The second gap of the optical superlattice −1.5 cos 2x − 0.6 cos 8x

An atom on the infinite line has H = −d²/dx² + V with V = −1.5 cos 2x − 0.6 cos 8x, of period π, in recoil units. Bound the gap between bands 2 and 3.

Bounds are rounded outwards (lower ones down, upper ones up). Percentages, and bounds on the gap for this V, come from the printed numbers.

V is even, so by Floquet theory gap n lies between the levels aₙ and bₙ that grow out of cos nx and sin nx. Here they are a₂ and b₂, of period π. Adding the amplitudes gives V ≥ v = −2.1.

a₂ is the second level among 1, cos 2x, cos 4x, …, where
V × 1 = −1.5 cos 2x − 0.6 cos 8x
V cos 2x = −0.75 − 0.75 cos 4x − 0.3 cos 6x − 0.3 cos 10x
V cos 4x = −0.75 cos 2x − 0.3 cos 4x − 0.75 cos 6x − 0.3 cos 12x
Twice the mean of f(H − E)g, for f and g up to cos 4x, is the matrix

  [−2E, −1.5, 0]
  [−1.5, 4 − E, −0.75]
  [0, −0.75, 15.7 − E]

At E = 4.2178 its pivots in Gaussian elimination (exact in sign) are −8.44, 0.0489 and −0.0146. As two are negative, min–max gives a₂ < 4.2178. On the omitted waves H − E ≥ q² + v − E, where q ≥ 6 is the wave number. So the Schur complement is at least the matrix minus Σ uuᵀ/(q² + v − E), with u each wave's column of couplings. For the lower bound take E = 4.2128:

omitted | u | denominator
cos 6x | (0, −0.3, −0.75) | 36 − 2.1 − 4.2128 = 29.6872
cos 8x | (−0.6, 0, 0) | 64 − 2.1 − 4.2128 = 57.6872
cos 10x | (0, −0.3, 0) | 100 − 2.1 − 4.2128 = 93.6872
cos 12x | (0, 0, −0.3) | 144 − 2.1 − 4.2128 = 137.6872

The entries that change are
(1, 1): −8.4256 − 0.36/57.6872 ≈ −8.43184055
(2, 2): −0.2128 − 0.09/29.6872 − 0.09/93.6872 ≈ −0.21679225
(2, 3): −0.75 − 0.225/29.6872 ≈ −0.75757902
(3, 3): 11.4872 − 0.5625/29.6872 − 0.09/137.6872 ≈ 11.46759878

The pivots become −8.43, 0.0501 and 0.00133. As only one is negative, a₂ ≥ 4.2128.

b₂ is the lowest level among sin 2x, sin 4x, sin 6x, …, where
V sin 2x = −0.75 sin 4x + 0.3 sin 6x − 0.3 sin 10x
V sin 4x = −0.75 sin 2x + 0.3 sin 4x − 0.75 sin 6x − 0.3 sin 12x
V sin 6x = 0.3 sin 2x − 0.75 sin 4x − 0.75 sin 8x − 0.3 sin 14x
Up to sin 6x the matrix is

  [4 − E, −0.75, 0.3]
  [−0.75, 16.3 − E, −0.75]
  [0.3, −0.75, 36 − E]

At E = 3.9525 its pivots are 0.0475, 0.505 and −1.30. As one is negative, b₂ < 3.9525. For the lower bound take E = 3.9514:

omitted | u | denominator
sin 8x | (0, 0, −0.75) | 64 − 2.1 − 3.9514 = 57.9486
sin 10x | (−0.3, 0, 0) | 100 − 2.1 − 3.9514 = 93.9486
sin 12x | (0, −0.3, 0) | 144 − 2.1 − 3.9514 = 137.9486
sin 14x | (0, 0, −0.3) | 196 − 2.1 − 3.9514 = 189.9486

The entries that change are
(1, 1): 0.0486 − 0.09/93.9486 ≈ 0.047642
(2, 2): 12.3486 − 0.09/137.9486 ≈ 12.347948
(3, 3): 32.0486 − 0.5625/57.9486 − 0.09/189.9486 ≈ 32.038419

The pivots become 0.0476, 0.541 and 0.984. As none is negative, b₂ ≥ 3.9514.

So 0.2603 ≤ a₂ − b₂ ≤ 0.2664. With other numbers of waves in each sector:

waves | b₂ | a₂ | uncertainty/gap | time
2 | [3.9513, 3.9545] | [4.205, 4.264] | 24% | 3 ms
3 | [3.95146, 3.95243] | [4.2128, 4.2178] | 2.3% | 2 ms
4 | [3.95146, 3.95243] | [4.2130, 4.2142] | 0.83% | 2 ms
5 | [3.9514846, 3.9514877] | [4.21310, 4.21400] | 0.35% | 2 ms
6 | [3.95148465, 3.95148469] | [4.2131191, 4.2131226] | 0.0014% | 2 ms
7 | [3.95148465, 3.95148467] | [4.21311918, 4.21311925] | 3.4×10⁻⁵% | 2 ms

The gap therefore lies in [0.26163451, 0.26163460].

Perturbatively, a₂ − b₂ is about twice the amplitude for scattering from wave number −2 to 2. Keeping only forward steps:
−2 → 0 → 2: (−0.75)×(−0.75)/4 ≈ 0.1406
Twice that is about 0.281, which is 1.07 times the true value.

Changing one amplitude:

amplitude of cos 8x | a₂ − b₂
0.6 | [0.269, 0.270]
0 | [0.265, 0.266]
−0.3 | [0.263, 0.264]
−0.6 | [0.261, 0.262]
−1.2 | [0.257, 0.258]
−1.8 | [0.253, 0.254]